The best shape of cluster for the pair-hopping model on the star lattice at n = 1

Spin-½ electrons move on an infinite two-dimensional lattice with sites A, B, C, D, E and F in each cell. Each cell's bonds, with the far end's cell offset in brackets, are of two types:
  α (in triangles): A–B, A–C, B–C, D–E, D–F, E–F, with t = 1, W = 2
  β (between triangles): A–D, E–B(1,0), F–C(0,1), with t = 1.5, W = 4.5
Each site has three bonds.

  H = Σ_bonds [−t T_ij − W P_ij],

with T_ij = Σ_σ (c†_iσ c_jσ + h.c.), n_i = n_i↑ + n_i↓ and P_ij = c†_i↑ c†_i↓ c_j↓ c_j↑ + h.c. There is n = 1 electron per site, and e is the ground-state energy per site.

Which of these clusters of six sites gives the highest lower bound on e? Sites are named by position, so B10 is site B of cell (1,0).
  (a) A00 B00 D00 F00 B01 C01
  (b) A01 D01 E01 F10 B11 C11
  (c) A00 B00 C00 D00 E00 B10
  (d) A00 B00 D00 E00 F00 C01
  (e) A00 D00 E00 F00 C01 B10
  (f) A00 B00 C00 D00 E00 F00

Bounds are rounded outwards (lower ones down, upper ones up). Gaps come from the printed numbers.

Averaging a ground state over the lattice's symmetries keeps its energy and gives equivalent terms equal means. All sites are equivalent. So if a cluster operator h has the same total coefficient, for each type of term, as one cell of H − μ Σ n_i, then 6e − 6μ = ⟨h⟩, which is at least the lowest level λ of h over all sectors of particle number and Sᶻ. Each bound has its own best μ, and a cluster's means refer to a mixture of the lowest states of h with the right density. A cell has six α bonds and three β bonds, so with the sites numbered as listed, equal weights are:
cluster | bonds | shape | weight of a bond (α, β) | of a site
(a) | α 12 34 56, β 13 46 | path | 2, 3/2 | 1
(b) | α 23 56, β 12 35 46 | path | 3, 1 | 1
(c) | α 12 13 23 45, β 14 56 | triangle, three dangling sites | 3/2, 3/2 | 1
(d) | α 12 34 35 45, β 13 56 | triangle, three dangling sites | 3/2, 3/2 | 1
(e) | α 23 24 34, β 12 36 45 | triangle, three dangling sites | 2, 1 | 1
(f) | α 12 13 23 45 46 56, β 14 | two triangles | 1, 3 | 1

Upper bounds come from trial states. Uncorrelated sites, filled at random, have energy 0. A BCS state (on-site pair amplitudes up to 0.35) gives e ≤ −2.8966. Separate strips holding 8/9 of the bonds, in matrix-product states of bond dimension 120, give e ≤ −3.2178. A gap is the distance from a lower bound to −3.2178, relative to the energy 3.2178 gained over the uncorrelated sites.

Each bound is at its best μ. N lists the particle numbers in one optimal mixture, with uncertified probabilities.
cluster | equal weights | optimized weights | gap | N | seconds
(a) | −3.9375 | −3.8389 | 19% | 6 | 0.3
(b) | −3.9507 | −3.8485 | 20% | 6 | 0.3
(c) | −4.0989 | −3.5476 | 10% | 6 | 0.7
(d) | −3.7699 | −3.5534 | 10% | 6 | 0.7
(e) | −3.5448 | −3.5438 | 10% | 6 | 0.2
(f) | −4.2041 | −3.5370 | 9.9% | 6 | 0.4

Cluster (f) is best after optimization, while with equal weights (e) is best. Here a cluster with more bonds always gives the better optimized bound. Reweighting helps (f) most, by 0.6671.

The weights of (b), at μ = 0, round to
  h = −6(T_23 + T_56)/2 − 1.76(T_12 + T_46)/2 − 2.74 T_35 − 12(P_23 + P_56)/2 − 3.68(P_12 + P_46)/2 − 9.82 P_35.
With 0, 1, 2, … electrons the lowest levels are about 0.00, −4.72, −16.51, −17.68, −22.45, −22.35, −23.091, −22.35, −22.45, −17.68, −16.51, −4.72, 0.00. The proved minimum gives e ≥ −23.0910/6 = −3.8485.

The weights of (e), at μ = 0, round to
  h = −6(T_23 + T_24 + T_34)/3 − 4.5(T_12 + T_36 + T_45)/3 − 12(P_23 + P_24 + P_34)/3 − 13.5(P_12 + P_36 + P_45)/3 + 0.31(n_1 + n_5 + n_6)/3 − 0.31(n_2 + n_3 + n_4)/3.
The levels are about 0.00, −4.58, −13.86, −14.19, −18.94, −18.17, −21.262, −18.57, −18.79, −12.63, −12.28, −2.75, 0.00. The proved minimum gives e ≥ −21.2624/6 ≥ −3.5438.

For (f), at μ = −0.04, h is the sum over rows of the coefficient times the average of the operators.
operators | equal share | mean at equal shares (uncertified) | optimized coefficient, rounded
T_ij on α bonds, total −6:
  T_12, T_13, T_45, T_46 | 2/3 | 0.15 | −5.3
  T_23, T_56 | 1/3 | 1.69 | −0.7
P_ij on α bonds, total −12:
  P_12, P_13, P_45, P_46 | 2/3 | 0.13 | −14.43
  P_23, P_56 | 1/3 | 0.73 | 2.43
n_i, total 0.24:
  n_1, n_4 | 1/3 | 1.01 | 0.03
  n_2, n_3, n_5, n_6 | 2/3 | 1.00 | 0.21
The terms that leave no choice add −4.5 T_14 − 13.5 P_14.
The levels are about 0.00, −5.20, −19.58, −19.91, −20.939, −20.66, −20.982, −20.31, −20.26, −19.32, −19.14, −4.68, 0.48. The proved minimum gives e ≥ [−20.9817 − 0.04 × 6]/6 ≥ −3.5370. Equal weights let ⟨T_23⟩ exceed ⟨T_12⟩ by 1.54, and the optimum brings both to about 0.42.

The gap 0.3192 of (f) splits among the terms of H by the difference of their uncertified means:
term | coefficient per site | mean in the bound | in the best trial state | part of the gap
T_ij on α bonds | −1 | 0.4191 | 0.2278 | 0.1913
T_ij on β bonds | −0.75 | 1.2167 | 1.4018 | −0.1388
P_ij on α bonds | −2 | 0.3597 | 0.1355 | 0.4484
P_ij on β bonds | −2.25 | 0.6604 | 0.7412 | −0.1818
These approximate parts add up to 0.3191.

Two shapes can share H, each adding its own λ. Pairing (f) with (e) gives −3.5323 and with (c) −3.5334, and pairing it with (a), (b) or (d) gains nothing at this precision.

Result: −3.5323 ≤ e ≤ −3.2178, a gap of 9.8%. The lower bound comes from pairing (f) with (e), by a separate certificate that is not shown. The best mean-field energy found, −2.8966, is too high by 0.3212 to 0.6357.

With W set to zero, the optimized bounds become (a) −2.3686, (b) −2.3686, (c) −2.0168, (d) −2.0189, (e) −2.0189 and (f) −1.9495, so the lead is unchanged.